Gap at charge neutrality of a Dirac cone in a rectangular superlattice with plane group pg

In the infinite plane, H = σ·p + U + mσz with p = −i∇ and

U = −0.4 C₁ − 0.2 C₃
m = 0.1 − 0.4 C₂
C₁ = cos x
C₂ = sin x sin y
C₃ = sin 2y

The coordinates are the phases of the reciprocal basis vectors b₁ and b₂, the second anticlockwise of the first, and energies are in units of ħ|b₁| times the cone's velocity. Reciprocal vectors G = (h, j) have integer entries, and |G|² = h² + 0.75j². Number the bands in order as …, −1, 1, …, continuing from the bare cones. Bound Δ = min E₁(k) − max E₋₁(k). Γ is the point k = 0.

Bounds, including those on ‖W‖ and |k| below, are rounded outwards (lower ones down, upper ones up). Percentages and bounds on Δ come from the printed numbers.

Subdivision bounds the two entries of W = U + mσz: −0.61 ≤ 0.1 − 0.4 C₁ − 0.4 C₂ − 0.2 C₃ ≤ 0.81 and −0.81 ≤ −0.1 − 0.4 C₁ + 0.4 C₂ − 0.2 C₃ ≤ 0.61. So ‖W‖ ≤ 0.81.

H has no lowest level, so a truncated matrix A gives no bound by itself. In the window |E| < 0.56, and for |k| ≤ 0.662, an omitted wave keeps a margin d = |G| − 0.662 − 0.81 − 0.56. If every d is positive, the omitted block of H − E has an inverse between ±1/d, even while W is being switched on. So by the Schur complement, with N states kept, bands −1 and 1 lie between levels N/2 and N/2 + 1 of A − R and the same levels of A + R, where R = Σ W|p⟩⟨p|W/d over the omitted states. A bound counts only if it falls inside the window. Where a coarse search puts the edges:

states | least d | E₋₁ at (0, 0), in A | certified | E₁ at (0, 0), in A | certified
18 | (√3 − 0.662) − 1.37 ≈ −0.30 | −0.0815 | no bound | 0.0815 | no bound
42 | (√6.75 − 0.662) − 1.37 ≈ 0.57 | −0.0797 | [−0.0807, −0.0788] | 0.0797 | [0.0788, 0.0807]
94 | (√13 − 0.662) − 1.37 ≈ 1.57 | −0.07971 | [−0.07972, −0.07970] | 0.07971 | [0.07970, 0.07972]

In A, E₋₁ is too low with 18 states, and E₁ is too high with 18 states. The lattice's symmetries, with the spin turned to match and time reversed for each reflection, leave 1/2 of the zone, a quadrilateral with corners X = (1/2, 0), X′ = (−1/2, 0), S = (1/2, 1/2) and S′ = (−1/2, 1/2).

k | bare cones | E₋₁ | E₁
(0, 0) | 0, 0 | [−0.080, −0.079] | [0.079, 0.080]
(0, 1/2) | −0.43, 0.43 | [−0.374, −0.372] | [0.372, 0.374]
X | −0.50, 0.50 | [−0.449, −0.448] | [0.448, 0.449]
S | −0.66, 0.66 | [−0.487, −0.486] | [0.486, 0.487]

A is affine in k. On a triangle, the top Ritz value of A + R in the centre's states up to band −1 is convex, and so greatest at a corner. Six triangles give E₋₁ ≤ −0.052, as the four worst cells each keep the better bound that the same test gave on a larger cell, from which they were cut:

corners | top Ritz value there | bound kept from a larger cell
(0, 0), X′, (−1/4, 1/8) | −0.023, −0.441, −0.257 | −0.052 on X, X′, (0, 1/4)
(0, 0), (−1/4, 1/8), (0, 1/4) | −0.042, −0.228, −0.155 | −0.052 on X, X′, (0, 1/4)
(0, 1/4), X′, S′ | −0.103, −0.395, −0.433 | –
(1/4, 1/8), (0, 0), (0, 1/4) | −0.228, −0.042, −0.155 | −0.052 on X, X′, (0, 1/4)
X, (0, 0), (1/4, 1/8) | −0.441, −0.023, −0.256 | −0.052 on X, X′, (0, 1/4)
X, S, S′ | −0.243, −0.406, −0.056 | –

For E₁, add to A − R a large multiple of the projector on the centre's states up to band −1. By its rank, the least eigenvalue is still at most the level that bounds E₁. That is concave, and so least at a corner. Six triangles give E₁ ≥ 0.049, as the four worst cells each keep the better bound that the same test gave on a larger cell, from which they were cut:

corners | least eigenvalue there | bound kept from a larger cell
(0, 0), X′, (−1/4, 1/8) | 0.023, 0.441, 0.257 | 0.049 on X, X′, (0, 1/4)
(0, 0), (−1/4, 1/8), (0, 1/4) | 0.042, 0.228, 0.155 | 0.049 on X, X′, (0, 1/4)
(0, 1/4), X′, S′ | 0.102, 0.394, 0.432 | –
(1/4, 1/8), (0, 0), (0, 1/4) | 0.228, 0.042, 0.155 | 0.049 on X, X′, (0, 1/4)
X, (0, 0), (1/4, 1/8) | 0.441, 0.023, 0.256 | 0.049 on X, X′, (0, 1/4)
X, S, S′ | 0.241, 0.405, 0.052 | –

Conversely, E₋₁ ≥ −0.079717 at Γ and E₁ ≤ 0.079717 there too, so Δ ≤ 0.159434. The slack is the distance to that, as a share of its size. Now bisect the worst cell repeatedly, each half keeping its parent's bound if that is better.

triangles | max E₋₁ ≤ | min E₁ ≥ | Δ ≥ | slack | time
6 + 6 | −0.052 | 0.049 | 0.101 | 37% | 0.1 s
24 + 24 | −0.070 | 0.070 | 0.140 | 12% | 0.6 s
100 + 100 | −0.079703 | 0.079703 | 0.159406 | 0.018% | 2.9 s

So 0.159406 ≤ Δ ≤ 0.159434. Discarding the cells whose bounds rule them out puts the maximum within 0.0043 of Γ and the minimum within 0.0043 of Γ, up to symmetry.